NO¹⁴⁺ at a bond length of 1, lowest π state: finding a lower bound with a short, complete proof

An electron moves around two fixed nuclei on the z axis: A, of charge 8, at z = −0.5, and B, of charge 7, at z = 0.5. Its distances are a from A and b from B. E is the lowest level with angular momentum 1 about the z axis. In atomic units, without the constant Coulomb energy between A and B,
  H = −∇²/2 + V, with V = −8/a − 7/b.
A large variational calculation gives a computed E, which guides the searches but is not used in the proofs. The task is to prove a lower bound without a basis set, and to find an upper bound.

Use the prolate spheroidal coordinates λ = a + b and μ = a − b, and let p = λ² − μ², so that λ ≥ 1, −1 ≤ μ ≤ 1 and V = 2μ/p − 30λ/p. The lowest state is unique and has no nodes beyond those that its symmetry forces, so it is χ times a function of λ and μ, where χ = x + iy. As ∇²χ = 0, ∇²(χf) = χΔf, where Δf = ∇²f + 2∇χ·∇f/χ. Then
  |∇λ|² = 4(λ² − 1)/p, |∇μ|² = 4(1 − μ²)/p, ∇λ·∇μ = 0, Δλ = 16λ/p, Δμ = −16μ/p.

The local energy of φ = χ exp(−S) is
  W = Hφ/φ = V + ΔS/2 − |∇S|²/2.
For any state ψ of this form, integration by parts gives ⟨ψ|H − W|ψ⟩ = ∫|∇ψ − ψ∇φ/φ|²/2 ≥ 0, so E ≥ inf W (Barta's inequality). Here S must be finite inside the region. It may have cusps, but no kink across a surface, which would add a delta function to W. To be checked by hand, the proof must be short, so allow at most 15 terms in the numerator of W minus a constant, as one fraction in λ and μ. Limits are for ε → 0⁺. Proved bounds are rounded outwards, the window comes from the printed bounds, and its percentage is rounded up.

A beam search adds simple terms to S one at a time, within that limit, with constants sized from the variational calculation. At each step it keeps up to three forms of S, judged by their gap to the computed E and the length of the numerator, and in all it tries about 25. The steps below retrace the winning form, and show in hindsight that all but the last fall short of the final bound. Each new term is compared with others that are picked afterwards, from those that do clearly worse, or from the best few of those that are too long for the search.

Start with S = αλ + βμ, for which
  W = −2α²(λ² − 1)/p − 2β²(1 − μ²)/p + 2(4α − 15)λ/p + 2(1 − 4β)μ/p.
A search over simple configurations finds a few that bound inf W from above.
  At λ = 1, μ = ε − 1 (at A), εW tends to C₁ = 4α + 4β − 16, which must not be negative.
  At λ = 1.5, μ = 1 (on the axis, 0.25 from B), W is W₁ = −2α² + 48α/5 − 32β/5 − 172/5.
So inf W ≤ W₁ + 8C₁/5 = −2α² + 16α − 60 = −28 − 2(α − 4)². Whatever the coefficients, that is at most −28.

Some candidates for a term γf, with all the coefficients optimized (computed):
  f | terms in the numerator | best γ | inf W
  ln(λ² + μ²) | 19 | no gain (meaning under about 1% of what is left to gain)
  1/(3 + μ) | 17 | −20 | −16.7
  1/λ | 9 | no gain
  μ⁶ | 11 | −0.45 | −18.7
  μ⁴ | 10 | −0.58 | −17.4
  ln(1 + λ) | 8 | no gain
  ln(3 − μ) | 11 | 16 | −15.7
The winning form has f = ln(3 − μ), for which Δf = (16μ/(3 − μ) − 4(1 − μ²)/(3 − μ)²)/p, so that S = αλ + βμ + γ ln(3 − μ).
The optimum has α ≈ 2.47, β ≈ 5.63 and γ ≈ 15.9, and gives inf W ≈ −15.66. To leave room to round the coefficients, aim for E ≥ −15.7. No short proof of that is found, so settle for E ≥ −15.8. The best bound proved along the way is E ≥ −15.7, with S = 5λ/2 + 17μ/3 + 16 ln(3 − μ), but its proof is not short enough to check by hand.

Round the coefficients to fractions one at a time, optimizing the rest again. Repeat with larger denominators, and keep the shortest proof found. With S = 5λ/2 + 17μ/3 + 16 ln(3 − μ),
  p(V + 15.8) = 79λ²/5 − 30λ + 2μ − 79μ²/5
  pΔS/2 = 20λ − 136μ/3 + 128μ/(3 − μ) − 32(1 − μ²)/(3 − μ)²
  p|∇S|²/2 = 25(λ² − 1)/2 + 2(1 − μ²)(17/3 − 16/(3 − μ))²
The variables separate, as p(W + 15.8) = F + G with
  F = 25/2 − 10λ + 33λ²/10
  G = −130μ/3 − 79μ²/5 + 128μ/(3 − μ) − 32(1 − μ²)/(3 − μ)² − 2(1 − μ²)(17/3 − 16/(3 − μ))²
Numerically, F is lowest near λ = 1.52, at 4.92, and G near μ = −0.81, at −4.72. As p > 0, it is enough to prove F ≥ 4.8 and G ≥ −4.8.
Clearing the denominators of F,
  N = 10(F − 4.8) = 77 − 100λ + 33λ²
Put λ = 1 + w, with w ≥ 0. Then
  N = 10 − 34w + 33w²
    Its terms come closest to cancelling near w = 0.55, so try simple squares, including some that are small there, and choose among them by linear programming:
    = 2(5 − 9w)²/5 + 2w + 3w²/5
Clearing the denominators of G,
  M = 45(4.8 + G)(3 − μ)² = 414 − 546μ − 1603μ² + 1296μ³ + 2179μ⁴
Put μ = 2v − 1, with 0 ≤ v ≤ 1. Then
  M = 240 − 4336v + 30332v² − 59360v³ + 34864v⁴
    Its terms come closest to cancelling near v = 0.76, so try simple squares, including some that are small there, and choose among them by linear programming:
    = 26(3 − 28v + 32v²)² + 456v²(3 − 4v)² + 2(1 − v)²(3 + 22v + 467v²) + 10v⁴
In the final forms, every term is a product of squares and of factors that are nonnegative in the allowed ranges, so W ≥ −15.8 everywhere, and E ≥ −15.8.

For an upper bound, try ψ = χP exp(−S), with S = αλ and P a polynomial. With the parameters optimized (computed), a constant polynomial gives −14.739.
For one more term in it, 10 candidates are tried. The best, and a few of those that do clearly worse, would give:
  λ³: −14.741
  λ: −14.742
  μ⁴: −14.987
  μ²: −15.051
Keep μ².
The other nine are tried for the next term, and are listed in the same way:
  λ: −15.051
  λμ: −15.140
  λμ²: −15.051
  μ: −15.163
Keep μ.

Take S = 5λ/2 and P = 4 + 5μ² − 2μ. By the variational principle E ≤ ⟨WP² + |∇P|²/2⟩/⟨P²⟩, where ⟨X⟩ is the mean of X with weight |χ|² exp(−2S). Here
  W = V + ΔS/2 − |∇S|²/2 = (25 − 20λ + 4μ − 25λ²)/(2p)
  P² = 16 − 16μ + 44μ² − 20μ³ + 25μ⁴
  |∇P|²/2 = 8(1 − 10μ + 24μ² + 10μ³ − 25μ⁴)/p
The volume element times |χ|² is proportional to (1 − μ²)(λ² − 1)(λ² − μ²), with μ from −1 to 1 and λ from 1 to ∞. Every integrand is then a polynomial times exp(−kλ), and the integrals Aₙ of λⁿ exp(−kλ) obey Aₙ = A₀ + nAₙ₋₁/k.
With the exact means, ⟨P²⟩ ≈ 25.5182 and ⟨WP² + |∇P|²/2⟩ ≈ −386.781, which proves E ≤ −15.157.

Together, −15.8 ≤ E ≤ −15.157, a window of 0.643. The continuum for this symmetry starts at 0, so the state is bound, and the window is at most 4.3% of its binding energy.